Closing an energy window from both sides: 7 electrons in 7 orbitals of the radical cation of Dewar benzene

C₆H₆⁺, the radical cation of Dewar benzene (SMILES C1=CC2C=CC12, with its heavy atoms numbered from the left). Bond lengths in Å: C1–C2, C4–C5 1.35; C2–C3, C3–C4, C5–C6, C1–C6 1.49; C3–C6 1.68. We keep 7 electrons in 7 localized ROHF/6-31G orbitals of the doublet, and freeze the other 34. Filled in the mean field: 1 = σ(C1–C2), 2 = σ(C4–C5), 3 = π(C4–C5). Half filled: 4 = p(C1) + p(C2) − p(C3) + p(C4) + p(C5) + p(C6). Empty: 5 = π*(C4–C5), 6 = σ*(C1–C2), 7 = σ*(C4–C5).

H = Σ h_pq E_pq + ½ Σ (pq|rs)(E_pq E_rs − δ_qr E_ps), where E_pq = a_p†a_q + b_p†b_q, and a and b annihilate up and down electrons. Our bounds are for this finite model, defined by these rounded integrals, with h_pq = h_qp, (pq|rs) = (qp|rs) = (rs|pq) and all others zero. Repulsion integrals under 2 were replaced by their mean field. All energies are in millihartree.
h11 = −2972, h22 = −3405, h33 = −2618, h44 = −2393, h55 = −2363, h66 = −1697, h77 = −2133, h12 = −8, h13 = −29, h14 = −24, h23 = 42, h24 = −52, h34 = −70, h56 = 14, h57 = 12, h67 = −6
(11|11) = 753, (11|22) = 190, (11|33) = 217, (11|44) = 317, (11|55) = 191, (11|66) = 675, (11|77) = 188, (22|22) = 753, (22|33) = 456, (22|44) = 317, (22|55) = 515, (22|66) = 188, (22|77) = 675, (33|33) = 392, (33|44) = 313, (33|55) = 420, (33|66) = 216, (33|77) = 444, (44|44) = 336, (44|55) = 299, (44|66) = 313, (44|77) = 313, (55|55) = 499, (55|66) = 190, (55|77) = 522, (66|66) = 659, (66|77) = 187, (77|77) = 659
(13|13) = 2, (14|14) = 17, (16|16) = 148, (23|23) = 46, (24|24) = 17, (25|25) = 24, (27|27) = 148, (34|34) = 56, (35|35) = 107, (37|37) = 21, (45|45) = 33, (46|46) = 8, (47|47) = 8, (57|57) = 40
(11|13) = −6, (11|14) = 33, (11|23) = −6, (11|24) = −5, (11|34) = −48, (11|56) = −2, (11|57) = −5, (22|14) = −5, (22|23) = −18, (22|24) = 33, (22|34) = 90, (22|57) = −5, (33|13) = 2, (33|14) = −3, (33|23) = −13, (33|24) = 10, (33|34) = 35, (33|57) = −7, (44|13) = 2, (44|14) = 6, (44|23) = 4, (44|24) = 6, (44|34) = −29, (44|57) = 3, (55|14) = −5, (55|23) = −13, (55|24) = 15, (55|34) = 75, (55|57) = −5, (66|13) = −5, (66|14) = 28, (66|23) = −5, (66|24) = −5, (66|34) = −47, (66|56) = −2, (66|57) = −5, (77|14) = −5, (77|23) = −13, (77|24) = 28, (77|34) = 84, (77|57) = −3
(13|14) = −4, (13|34) = −2, (14|34) = −3, (16|27) = −4, (16|35) = −6, (16|36) = −3, (16|45) = −5, (16|46) = 9, (23|24) = 22, (23|34) = −4, (23|57) = 39, (24|34) = 7, (24|57) = 20, (25|27) = −3, (25|35) = −6, (25|37) = 21, (25|47) = 11, (27|35) = 95, (27|45) = 52, (27|47) = 9, (35|45) = 56, (35|47) = 3, (36|46) = −2, (37|45) = 3, (37|47) = 10, (45|47) = 4

We want a narrow window on the energy E of the lowest doublet. Is the lower bound or the trial state more at fault? The variational 2-RDM (two-electron reduced density matrix) lower bound, or bootstrap, is a semidefinite program. Its unknowns are the one- and two-body moments (expectation values), and it minimizes ⟨H⟩ under conditions that the true state meets. The moments that it finds, the minimizer, need not be those of any state. They can be taken real, and averaged over spin rotations and the changes of orbitals' signs that leave H unchanged. For an open shell, averaging over rotations makes the program smaller but the bound weaker. We start with the sum rules ⟨N⟩ = 7, ⟨E_pq N⟩ = 7⟨E_pq⟩ and ⟨S²⟩ = ¾, and with ⟨O†O⟩ ≥ 0 for every O that removes two electrons (the P condition), adds two (Q) or moves one (G). At each step we try further conditions, going on to larger ones, up to a limit, if none gains much. We shortlist them by their results, and from that list keep the cheapest that gains at least half as much as the best. We then try some larger trial states, and take the smallest that would gain more than that condition did. As if full CI were out of reach, we allow at most 666 coefficients.

For orbital 1, say, α1 = a1†a1, β1 = b1†b1, α1′ = 1 − α1, n1 = E11, m1 = 2 − n1, q1 = n1 − 1, S1 is its spin, and z1, s1 and d1 project on zero, single and double occupation. A configuration lists the number of electrons in each orbital. The upper bound comes from a cheap configuration-interaction (CI) trial state, here CI in the configurations 2221000, 2111101, 2201200, 2021002, 0221020, 2210200 and 2120101, at −13375.168. Its main configurations, with their weights rounded down, are 2221000 96.6%, 2201200 1.4%, 2111101 0.62%, 2210200 0.51%, 0221020 0.33%, 2021002 0.29%. We start from the minimizer's likeliest configuration, and add others, now and later, in order of their gains in perturbation theory. Numbers are computed in floating point unless they are called proved. Proved bounds are rounded outwards. Unproved energies and gains can be off by 1 in their last digit, as we round them so that they add up. Working uses the printed numbers, an expectation value given without working uses the unrounded moments, and a 0 may be a small number rounded.

Step 1. P, Q and G give −13380.645, which leaves a gap of 5.477. We show a few of the moments, rounded, in units of 10⁻⁴. We mostly pick ones that differ a lot from the trial state's, or that a test below depends on.
moment | meaning | trial state | minimizer
d5 | π*(C4–C5) doubly occupied | 201 | 270
s4 | orbital 4 singly occupied | 9937 | 9762
S2·S5 | spin correlation of σ(C4–C5) and π*(C4–C5) | 17 | 36
S3·S4 | spin correlation of π(C4–C5) and orbital 4 | −3 | −85
S4·S5 | spin correlation of orbital 4 and π*(C4–C5) | 3 | 98
E53E54 | electrons from π(C4–C5) to π*(C4–C5) and from orbital 4 to π*(C4–C5) | −709 | −1048
E72E53 | electrons from σ(C4–C5) to σ*(C4–C5) and from π(C4–C5) to π*(C4–C5) | −1423 | −1547
Against the trial state, the minimizer changes the terms of H that move no electrons by +10.60. Among the others, it saves most on moving two electrons from π(C4–C5) and orbital 4 to π*(C4–C5) (−3.80), then two electrons from σ(C4–C5) and π(C4–C5) to π*(C4–C5) and σ*(C4–C5) (−2.59), then a pair from σ(C4–C5) to σ*(C4–C5) (−1.94).

Erdahl's T1 condition is ⟨O†O + OO†⟩ ≥ 0 for any sum O of products of three annihilators. The three-body terms cancel. T2 is like T1, but for products of a creator followed by two annihilators. The negative eigenvalues of the whole T1 matrix, over spin orbitals, add up to −1023 in those units, with most weight on products of the orbitals 345 (27%), 257 (12%), 247 (8%) and 146 (8%). Those of T2 add up to −3011, led by 5†45 (8%), 3†27 (6%), 3†35 (5%) and 3†34 (4%).

To find the numbered tests, we scan thousands of simple inequalities at the minimizer, and pick a few that it breaks, favouring short ones with a large estimated gain.

(1) W = S3·S5 − 2 S4·S5 vanishes unless π*(C4–C5) has an unpaired electron. If only orbital 3 has one too, W ≥ −¾, and if only 4 has, W ≥ −½. If both have, W is −¼ in the quartet and ¼ ± ½√7 in the doublets. So, rounding down, W ≥ −(9/8) s5.
⟨(9/8) s5 + S3·S5 − 2 S4·S5⟩ = (9/8)(53) + (−34) − 2(98) ≈ −170, which is impossible. The trial state gives 40. Mixing in 170/210 ≈ 81% of the trial state would repair it, so alone it can close at most that much of the gap.

(2) The spin of σ(C4–C5) can couple to π*(C4–C5) only while that holds one electron, and S2·S5 is −¾ in a singlet and ¼ in a triplet. So S2·S5 ≤ ¼ s5.
⟨¼ s5 − S2·S5⟩ = ¼(53) − 36 = −22.75, which is impossible. The trial state gives 1.1.

Braces limit O to some orbitals. Three sets in braces give the orbitals for each of O's three factors. Doublet or quartet limits O to that spin. We can ask that a few orbitals have a positive reduced density matrix, with only the electron numbers and spins that the other orbitals can complete. Its higher moments are new unknowns, shared with any other condition on those orbitals.
A condition's cost is its number of Lagrange multipliers: one for an equation or inequality, and r(r + 1)/2 for each spin block with r rows, which makes 3724 for P, Q and G. Its least eigenvalue is that of its matrix at the current minimizer, in the moments' units, with a row for each distinct product of operators. Its gain is the rise in the bound when we add it and solve again. A density matrix has a row for each allowed state. Higher moments are chosen to make the least eigenvalue as large as possible, even where kept conditions share them.
To search for good orbitals for a type of condition, we estimate the gains of many choices, solve with up to three of the most promising, and list the best. Other candidates may just take the orbitals of a numbered test. In all we solve with 13 conditions, and list 7.
condition | cost | least eigenvalue | gain
(1) alone | 1 | – | 0.106
density matrix of {2,5} | 15 | −11 | 0.195
(2) for every choice of orbitals | 42 | – | 0.283
density matrix of {2,5,7} | 105 | −2.9 | 0.727
quartet T2 on {2,3,4,5,7}†{2,7}{5,7} | 120 | −24 | 0.804
quartet T1 on {1,2,3,4,5,7} | 210 | −21 | 0.417
T1 on {2,4,5,7} | 220 | −31 | 0.317
We keep the density matrix of {2,5,7}, and the gap falls to 4.750.

We can also lower the upper bound. The trial state has 12 coefficients, one for each spin-adapted configuration, and we try some with more.
trial state | coefficients | fall in energy
the same CI with 2212000 and 2001202 added | 14 | 1.211
CI with a fixed number of electrons in each group of orbitals (2 in {1,6}, 2 in {2,7}, 2 in {3,5}, 1 in {4}) | 76 | −5.823
multireference CISD (up to two electrons moved from 2221000, 2201200 or 2111101) | 520 | 2.563
CI with at most three singly occupied orbitals | 560 | −9.504
We move to the same CI with 2212000 and 2001202 added, at −13376.379, and the gap falls to 3.539.

Step 2.
moment | meaning | trial state | minimizer
d5 | π*(C4–C5) doubly occupied | 222 | 258
S3·S4 | spin correlation of π(C4–C5) and orbital 4 | 0 | −82
S4·S5 | spin correlation of orbital 4 and π*(C4–C5) | 1 | 97
S4·S7 | spin correlation of orbital 4 and σ*(C4–C5) | 0 | 25
E72² | a pair from σ(C4–C5) to σ*(C4–C5) | −1094 | −1222

The negative eigenvalues of T1 add up to −1055, led by 345 (28%), 247 (13%), 146 (8%) and 245 (6%). Those of T2 add up to −3383, led by 5†45 (7%), 3†34 (6%), 3†35 (6%) and 4†35 (5%).

(3) While orbital 4 holds one electron, the other orbitals have spin 0 or 1, to make ½ in all. Then S4·S = ½(S² + S4² − (S − S4)²) is ¾ or −¼. So S4·S ≤ ¾ s4.
⟨S4·S⟩ = ⟨¾ s4 + S1·S4 + S2·S4 + S3·S4 + S4·S5 + S4·S6 + S4·S7⟩ = ¾(9763) + 3 + 8 + (−82) + 97 + 12 + 25 ≈ 7385
⟨¾ s4 − S4·S⟩ = ¾(9763) − 7385 ≈ −63, which is impossible. The trial state gives 0.1.

(4) An odd number of electrons in σ(C4–C5), orbital 4 and σ*(C4–C5) leaves a net spin. With Y = m2 − q4 − n7 and T = S2 − S4 + 2 S5 + S7, Y + 2Tz is odd, so its square is at least 1, and averaging over rotations gives 3Y² + 4T² ≥ 3.
⟨Y²⟩ = ⟨1 + m2 + n7 + 2 z2 − s4 + 2 d7 − 2 m2q4 − 2 m2n7 + 2 q4n7⟩ = 10000 + 160 + 158 + 2(43) − 9763 + 2(42) − 2(16) − 2(235) + 2(−30) = 163
⟨T²⟩ = ⟨¾ s2 + ¾ s4 + 3 s5 + ¾ s7 − 2 S2·S4 + 4 S2·S5 + 2 S2·S7 − 4 S4·S5 − 2 S4·S7 + 4 S5·S7⟩ = ¾(74) + ¾(9763) + 3(50) + ¾(73) − 2(8) + 4(11) + 2(−48) − 4(97) − 2(25) + 4(−19) = 7000.5
⟨3Y² + 4T² − 3⟩ = 3(163) + 4(7000.5) − 30000 = −1509, which is impossible. The trial state gives 811.

We solve with 12 conditions, and list 8.
condition | cost | least eigenvalue | gain
(3) alone | 1 | – | 0.143
(3) for every choice of orbitals | 7 | – | 0.155
quartet T2 on {2,3,4,5,7}†{2,7}{5,7} | 120 | −24 | 0.251
quartet T1 | 630 | −26 | 0.297
T2 on {2,3,5,7}†{2,4}{5,7} | 664 | −112 | 0.302
T1 on {2,3,4,5,7} | 875 | −118 | 1.367
density matrix of {2,3,5,7} | 943 | −0.77 | 0.537
density matrix of {2,4,5,7} | 943 | −2.8 | 0.413
We keep T1 on {2,3,4,5,7}, and the gap falls to 2.172.

trial state | coefficients | fall in energy
the same CI with 2021200 and 2201002 added | 16 | 0.465
the same CI with 2021200, 2201002, 0201220 and 2010202 added | 18 | 0.819
the same CI with 2021200, 2201002, 0201220, 2010202, 0111121, 0210220, 0021022 and 2111200 added | 27 | 1.093
multireference CISD (up to two electrons moved from 2221000, 2201200 or 2111101) | 520 | 1.352
The condition gained more, so the trial state stays.

Step 3. The unit is now 10⁻⁵.
moment | meaning | trial state | minimizer
d6 | σ*(C1–C2) doubly occupied | 336 | 369
m1m3 | holes in σ(C1–C2) times holes in π(C4–C5) | 0 | 799
m3n6 | holes in π(C4–C5) times electrons in σ*(C1–C2) | 0 | 842
S4·S6 | spin correlation of orbital 4 and σ*(C1–C2) | 0 | 104
E72E53 | electrons from σ(C4–C5) to σ*(C4–C5) and from π(C4–C5) to π*(C4–C5) | −14720 | −15465
Against the trial state, the minimizer changes the terms of H that move no electrons by +4.10. Among the others, it saves most on moving two electrons from σ(C4–C5) and π(C4–C5) to π*(C4–C5) and σ*(C4–C5) (−1.30), then a pair from σ(C1–C2) to σ*(C1–C2) (−1.06), then two electrons from π(C4–C5) and orbital 4 to π*(C4–C5) (−0.65).

The negative eigenvalues of T1 add up to −3743, led by 146 (16%), 136 (15%), 127 (9%) and 345 (9%). Those of T2 add up to −15497, led by 4†16 (6%), 1†14 (6%), 5†16 (4%) and 1†15 (4%).

(5) The spin of orbital 4 can couple to σ*(C1–C2) only while that holds one electron. So S4·S6 ≤ ¼ s6.
⟨¼ s6 − S4·S6⟩ = ¼(5) − 104 ≈ −103, which is impossible. The trial state gives 0.

(6) An odd number of electrons in orbital 4 leaves a net spin. With Y = q4 and T = 2 S1 − S4 + 2 S6, Y + 2Tz is odd, so 3Y² + 4T² ≥ 3.
⟨Y²⟩ = ⟨1 − s4⟩ = 100000 − 98592 = 1408
⟨T²⟩ = ⟨3 s1 + ¾ s4 + 3 s6 − 4 S1·S4 + 8 S1·S6 − 4 S4·S6⟩ = 3(17) + ¾(98592) + 3(5) − 4(−30) + 8(−5) − 4(104) = 73674
⟨3Y² + 4T² − 3⟩ = 3(1408) + 4(73674) − 300000 = −1080, which is impossible. The trial state gives 0.

T2′ extends T2 by letting each of its two squares add its own single annihilators, on any of the same orbitals, to O.
We solve with 24 conditions, and list 9. From a long list like this one we also drop some at random, but never the best of all.
condition | cost | least eigenvalue | gain
(5) alone | 1 | – | 0.004
(5) for every choice of orbitals | 42 | – | 0.022
(6) for every choice of orbitals | 105 | – | 0.016
density matrix of {1,4,6} | 105 | −14 | 0.076
density matrix of {2,3,5,7} | 943 | −0.63 | 0.048
T1 on {1,3,4}{5,6,7}{1,2,3,4} | 1206 | −226 | 0.131
T1 on {1,2,3,4,5,6} | 2695 | −218 | 0.132
T2′ on {1,4,5,6}†{1,3,4}{1,2,3,4,6} | 5322 | −188 | 0.122
all of T1 | 6958 | −227 | 0.159
The last addition has cut the gain of the density matrix of {2,3,5,7} from 0.537 to 0.048. We keep T1 on {1,3,4}{5,6,7}{1,2,3,4}, and the gap falls to 2.041.

trial state | coefficients | fall in energy
the same CI with 2021200 and 2201002 added | 16 | 0.465
multireference CISD (up to two electrons moved from 2221000 or 2201200) | 274 | 1.042
CISDT (up to three electrons moved from 2221000) | 465 | 0.465
multireference CISD (up to two electrons moved from 2221000, 2201200 or 2111101) | 520 | 1.352
We move to the same CI with 2021200 and 2201002 added, at −13376.844, and the gap falls to 1.576.

Step 4. The unit is now 10⁻⁴.
moment | meaning | trial state | minimizer
m1m2 | holes in σ(C1–C2) times holes in σ(C4–C5) | 0 | 10
m1n5 | holes in σ(C1–C2) times electrons in π*(C4–C5) | 0 | 83
m1n6 | holes in σ(C1–C2) times electrons in σ*(C1–C2) | 134 | 146
n5n6 | electrons in π*(C4–C5) times electrons in σ*(C1–C2) | 0 | 80
E61² | a pair from σ(C1–C2) to σ*(C1–C2) | −1135 | −1202

The negative eigenvalues of T1 add up to −56, led by 167 (22%), 156 (17%), 155 (16%) and 336 (7%). Those of T2 add up to −431, led by 1†15 (5%), 6†16 (4%), 3†15 (4%) and 4†35 (4%).

(7) This tests the amplitude for moving an electron from σ(C1–C2) to π(C4–C5) with the T2 operators u = a2†a1a6, v = a2†a3a6 and w = a7†a5a6, writing (u,v) for ⟨u†v + vu†⟩.
(u,u) = ⟨α1α2′α6 + α1′α2α6′⟩ = ⟨½ m1 − ¼ m1m2 − ¼ m1n6 + ¼ m2n6 − ⅓ S1·S2 + ⅓ S1·S6 − ⅓ S2·S6⟩ = ½(74) − ¼(10) − ¼(146) + ¼(6) − ⅓(0) + ⅓(0) − ⅓(0) = −0.5, which is already impossible
(v,v) = ⟨α2′α3α6 + α2α3′α6′⟩ = ⟨½ m3 − ¼ m2m3 + ¼ m2n6 − ¼ m3n6 − ⅓ S2·S3 − ⅓ S2·S6 + ⅓ S3·S6⟩ = ½(547) − ¼(74) + ¼(6) − ¼(52) − ⅓(−28) − ⅓(0) + ⅓(0) ≈ 253
(w,w) = ⟨α5α6α7′ + α5′α6′α7⟩ = ⟨½ n7 + ¼ n5n6 − ¼ n5n7 − ¼ n6n7 + ⅓ S5·S6 − ⅓ S5·S7 − ⅓ S6·S7⟩ = ½(151) + ¼(80) − ¼(89) − ¼(7) + ⅓(0) − ⅓(−31) − ⅓(0) ≈ 82
(u,v) = ⟨−a3†a1 + a3†a1α2′ + a3†a1α6⟩ = ⟨−½ E31 + ⅙ E31m2 + ⅙ E31n6 + ⅙ E32E21 − ⅙ E61E36⟩ = −½(24) + ⅙(0) + ⅙(6) + ⅙(−1) − ⅙(−3) ≈ −10.7
(u,w) = ⟨a1†a7†a5a2⟩ = ⟨⅙ E12E75 − ⅙ E72E15⟩ = ⅙(2) − ⅙(2) = 0
(v,w) = ⟨a3†a7†a5a2⟩ = ⟨⅙ E32E75 − ⅙ E72E35⟩ = ⅙(−276) − ⅙(324) = −100
For O = 13u + v + w, (O,O) = 169(−0.5) + 253 + 82 + 26(−10.7) + 26(0) + 2(−100) ≈ −228, which is impossible. The trial state gives 112. So alone it can close at most 228/340 ≈ 67% of the gap.

We solve with 11 conditions, and list 8.
condition | cost | least eigenvalue | gain
(7) alone | 1 | – | 0.004
(7) with any coefficients | 6 | −1.3 | 0.004
quartet T2 on {2,5,7}†{1,3,4,5,6,7}{2,3,4,5,6,7} | 2016 | −1.5 | 0.038
T2 on {1,2,3,5,6,7}†{1,6}{1,3,4,6} | 3093 | −6.8 | 0.013
quartet T2 on {1,2,3,4,5,7} | 4095 | −3.6 | 0.056
quartet T2 on {1,2,3,4,5,6,7}†{1,3,5,6,7}{2,3,5,6,7} | 5565 | −3.3 | 0.052
all of T1 | 6958 | −5.7 | 0.028
T2′ on {2,3,4,5,7} | 10455 | −10 | 0.329
We keep T2′ on {2,3,4,5,7}, and the gap falls to 1.247.

trial state | coefficients | fall in energy
the same CI with 0201220 and 2010202 added | 18 | 0.354
CI with at most one singly occupied orbital | 140 | −13.269
CISD (up to two electrons moved from 2221000) | 169 | −0.097
multireference CISD (up to two electrons moved from 2221000 or 2201200) | 274 | 0.577
We move to the same CI with 0201220 and 2010202 added, at −13377.198, and the gap falls to 0.893.

Step 5.
moment | meaning | trial state | minimizer
m1n5 | holes in σ(C1–C2) times electrons in π*(C4–C5) | 2 | 58
m3n6 | holes in π(C4–C5) times electrons in σ*(C1–C2) | 2 | 43
n5n6 | electrons in π*(C4–C5) times electrons in σ*(C1–C2) | 2 | 58
E61² | a pair from σ(C1–C2) to σ*(C1–C2) | −1159 | −1201
E53E54 | electrons from π(C4–C5) to π*(C4–C5) and from orbital 4 to π*(C4–C5) | −839 | −871
Against the trial state, the minimizer changes the terms of H that move no electrons by +1.94. Among the others, it saves most on moving a pair from σ(C1–C2) to σ*(C1–C2) (−0.62), then two electrons from π(C4–C5) and orbital 4 to π*(C4–C5) (−0.35), then a pair from σ(C4–C5) to σ*(C4–C5) (−0.27).

The negative eigenvalues of T1 add up to −47, led by 167 (16%), 156 (16%), 257 (12%) and 355 (7%). Those of T2 add up to −335, led by 6†16 (4%), 5†16 (4%), 6†56 (4%) and 1†15 (4%).

We solve with 6 conditions, and list 5.
condition | cost | least eigenvalue | gain
quartet T1 | 630 | −0.80 | 0.001
density matrix of {1,3,4,6} | 943 | −0.22 | 0.019
quartet T2 on {1,2,3,4,5,7} | 4095 | −2.1 | 0.001
quartet T2 on {1,2,3,4,5,6,7}†{1,3,5,6,7}{2,3,5,6,7} | 5565 | −3.4 | 0.004
T2 on {1,2,3,4,6,7}†{1,5,6,7}{1,2,3,5,6,7} | 22098 | −3.8 | 0.009
We keep the density matrix of {1,3,4,6}, and the gap falls to 0.874.

trial state | coefficients | fall in energy
the same CI with 0111121, 0210220, 2210002 and 0021022 added | 26 | 0.287
the same CI with 0111121, 0210220, 2210002, 0021022, 0212020, 2111200, 2120002 and 1211110 added | 35 | 0.477
multireference CISD (up to two electrons moved from 2221000 or 2201200) | 274 | 0.223
multireference CISD (up to two electrons moved from 2221000, 2201200 or 2111101) | 520 | 0.533
We move to the same CI with 0111121, 0210220, 2210002 and 0021022 added, at −13377.485, and the gap falls to 0.587.

We stop here, as the conditions' gains have become small next to their total so far.

These five additions cost 13584. Leaving out each addition in turn would lose 0.000, 0.000, 0.005, 0.323 and 0.019. So T1 on {2,3,4,5,7}, for one, could now be dropped. For comparison, with the last trial state, P, Q and G would leave 1.019 with all of T1 at a cost of 6958, or 0.524 with all of T2′ at a cost of 74781.

For the member of the multiplet with Sz = S, which S₊ annihilates, instead of the average over rotations, P, Q and G alone would cost 10675 and leave an energy gap of 1.658.

For the conditions that we kept, the Lagrange multipliers write H as a constant plus terms with nonnegative expectation values (a sum-of-squares certificate, too long to print). Rounding them and the trial state, checking in exact arithmetic and rounding the result outwards proves −13378.073 ≤ E ≤ −13377.484.
Evaluating the certificate in the trial state shows where the remaining gap is, rounded so as to add up: 0.010 in P, 0.027 in Q, 0.256 in G, 0.016 in T1 on {1,3,4}{5,6,7}{1,2,3,4}, 0.224 in T2′ on {2,3,4,5,7} and 0.054 in the density matrix of {1,3,4,6}. The other conditions have under 0.001 each. Full CI, which is affordable here, gives −13377.945, so 0.460 of the gap is the trial state's own error.